Two-sided bounds for a Dirac particle in an inverse square root

In the continuum in three dimensions (ħ = c = 1, unit mass), the radial Dirac equations are G′ + κG/r = (1 + E − V)F and F′ − κF/r = (1 − E + V)G, with V = −0.8/√r. Bound the lowest level above −1 for κ = −3 (3d5/2), κ = 2 (3d3/2) and κ = −4 (4f7/2). Errors are relative to the binding energy 1 − E.

Bounds are rounded outwards (lower ones down, upper ones up). Errors come from the printed numbers.

Eliminating F shows that Q = ∫[(G′ + κG/r)²/(1 + E − V) + (1 − E + V)G²] dr vanishes on an eigenfunction. Its denominator is positive for E > −1, as V ≤ 0. Completing the square with any guess y(r) for −F/G gives Q ≥ ∫(1 + y²)(L − E)G² dr, where L = V + (1 − y² + y′ − 2κy/r)/(1 + y²). So E ≥ inf L. Since Q falls as E rises, any G with Q < 0 at a trial energy under 1 puts a level below it (Talman's minimax). Averages are taken in G². From a simple start, and with coefficients from convex optimization, each step adds the term that does best and can be rounded and proved in interval arithmetic, with near ties going to the shorter formula. A few of the others, picked by rank, are compared with it, using unrounded and uncertified optima. The tables give L at a few radii, the lower bound's error, and the time to round and prove it. Errors are measured from the middle of a validated node count's interval.

Take κ = −3 (3d5/2).
1. With y = 0.19, L = V + (0.9639 + 1.14/r)/1.0361 ≥ 0.7848, tightest at r ≈ 7.6.
2. Adding r/(5 + r) removes 95% of the error. That gain would be 98% as large with r e^(−0.05r) and 45% with 1/(1 + r). With y = 0.073 + 0.183r/(5 + r), y′ + 6y/r = 0.438/r + 0.183(35 + 6r)/(5 + r)² and L ≥ 0.79033, tightest at r ≈ 8.8.
3. Adding e^(−0.2r) removes 86% of the error. That gain would be 87% as large with 1/(20 + r) and 46% with 1/(0.5 + r). The constant drops out. With y = 0.28049r/(5 + r) + 0.0661e^(−0.2r), y′ + 6y/r = 0.28049(35 + 6r)/(5 + r)² + 0.01322(30/r − 1)e^(−0.2r) and L ≥ 0.790555, tightest at r ≈ 8.3 and 19.
4. Adding 1/(1 + r) removes 62% of the error. That gain would be 89% as large with r/(1 + r²) and 9.4% with r/(2 + r). With y = 0.279r/(5 + r) + 0.057e^(−0.2r) + 0.02441/(1 + r), y′ + 6y/r = 0.279(35 + 6r)/(5 + r)² + 0.0114(30/r − 1)e^(−0.2r) + 0.02441(6 + 5r)/(r(1 + r)²) and L ≥ 0.790578, tightest at r ≈ 4.0 and 8.4.
A node count gives 0.7905923 < E < 0.7905924.
step | L(3) | L(5.7) | L(8.5) | L(12) | L(20) | error | time
1 | 0.8352 | 0.7883 | 0.7854 | 0.7911 | 0.8064 | 2.8% | 20 ms
2 | 0.79049 | 0.79058 | 0.79034 | 0.79068 | 0.79346 | 0.13% | 0.1 s
3 | 0.790623 | 0.790637 | 0.790556 | 0.790589 | 0.790559 | 0.018% | 0.2 s
4 | 0.790726 | 0.790591 | 0.790578 | 0.790584 | 0.790637 | 0.0069% | 0.2 s
G = r³ e^(−0.39r) has ⟨V⟩ = −231√78 √π/12800 ≈ −0.2825038 and ⟨0.39²/(1.79091 − V)⟩ ≈ 0.0734136, whose sum is below −0.20909, so E ≤ 0.79091 (0.15%). G = r^3.46 e^(−0.447r) has ⟨V⟩ ≈ −0.28240187 and ⟨(0.46/r − 0.447)²/(1.790613 − V)⟩ ≈ 0.07301483, whose sum is below −0.209387, so E ≤ 0.790613 (0.0099%). The Schrödinger equation gives about 0.79274, rest mass included, which these bounds exclude even without the node count.

Take κ = 2 (3d3/2).
1. With y = −0.2, L = V + (0.96 + 0.8/r)/1.04 ≥ 0.715, tightest at r ≈ 3.7.
2. Adding r/(1 + r) removes 99% of the error. That gain would be 99% as large with 1/(0.5 + r). With y = −2.95 + 3.2014r/(1 + r), y′ − 4y/r = 11.8/r − 3.2014(3 + 4r)/(1 + r)² and L ≥ 0.7861, tightest at r ≈ 4.5 and 10.
3. Adding r/(4 + r²) removes 57% of the error. That gain would be 97% as large with e^(−r). With y = −3.6 + 3.85r/(1 + r) + 0.605r/(4 + r²), y′ − 4y/r = 14.4/r − 3.85(3 + 4r)/(1 + r)² − 0.605(12 + 5r²)/(4 + r²)² and L ≥ 0.78658, tightest at r ≈ 9.0.
A node count gives 0.7869380 < E < 0.7869381.
step | L(3) | L(5.3) | L(8) | L(12) | L(20) | error | time
1 | 0.718 | 0.721 | 0.736 | 0.756 | 0.783 | 34% | 20 ms
2 | 0.79119 | 0.78627 | 0.78632 | 0.78624 | 0.78931 | 0.39% | 0.1 s
3 | 0.78671 | 0.78687 | 0.78662 | 0.78699 | 0.79067 | 0.17% | 0.4 s
G = r³ e^(−0.41r) has ⟨V⟩ = −231√82 √π/12800 ≈ −0.2896569 and ⟨(5/r − 0.41)²/(1.78712 − V)⟩ ≈ 0.0767684, whose sum is below −0.21288, so E ≤ 0.78712 (0.085%). G = r^3.3 e^(−0.446r) has ⟨V⟩ ≈ −0.28859114 and ⟨(5.3/r − 0.446)²/(1.786966 − V)⟩ ≈ 0.07555673, whose sum is below −0.213034, so E ≤ 0.786966 (0.013%).

Take κ = −4 (4f7/2).
1. With y = 0.17, L = V + (0.9711 + 1.36/r)/1.0289 ≥ 0.8227, tightest at r ≈ 11.
2. Adding 1/(10 + r) removes 99% of the error. That gain would be 98% as large with e^(−0.1r). With y = 0.2447 − 1.6274/(10 + r), y′ + 8y/r = 1.9576/r − 1.6274(80 + 7r)/(r(10 + r)²) and L ≥ 0.826259, tightest at r ≈ 7.7 and 15.
3. Adding e^(−0.1r) removes 54% of the error. That gain would be 88% as large with r/(25 + r²). With y = 0.26 − 2.238/(10 + r) + 0.04147e^(−0.1r), y′ + 8y/r = 2.08/r − 2.238(80 + 7r)/(r(10 + r)²) + 0.004147(80/r − 1)e^(−0.1r) and L ≥ 0.826283, tightest at r ≈ 8.7 and 17.
A node count gives 0.8263034 < E < 0.8263035.
step | L(5) | L(8.7) | L(12) | L(17) | L(20) | error | time
1 | 0.8504 | 0.8245 | 0.8230 | 0.8275 | 0.8310 | 2.1% | 20 ms
2 | 0.826863 | 0.826270 | 0.826277 | 0.826276 | 0.826369 | 0.026% | 0.1 s
3 | 0.826807 | 0.826284 | 0.826288 | 0.826284 | 0.826285 | 0.012% | 0.2 s
G = r⁴ e^(−0.35r) has ⟨V⟩ ≈ −0.2329767 and ⟨0.35²/(1.82653 − V)⟩ ≈ 0.0595040, whose sum is below −0.17347, so E ≤ 0.82653 (0.13%). G = r^4.65 e^(−0.408r) has ⟨V⟩ ≈ −0.23380786 and ⟨(0.65/r − 0.408)²/(1.826314 − V)⟩ ≈ 0.06012138, whose sum is below −0.173686, so E ≤ 0.826314 (0.0061%).

Without the node counts, the best bounds above put E(2) − E(−3) between −0.00404 and −0.00361, which fixes the sign of this spin–orbit splitting, and E(−4) − E(2) between 0.03931 and 0.03974.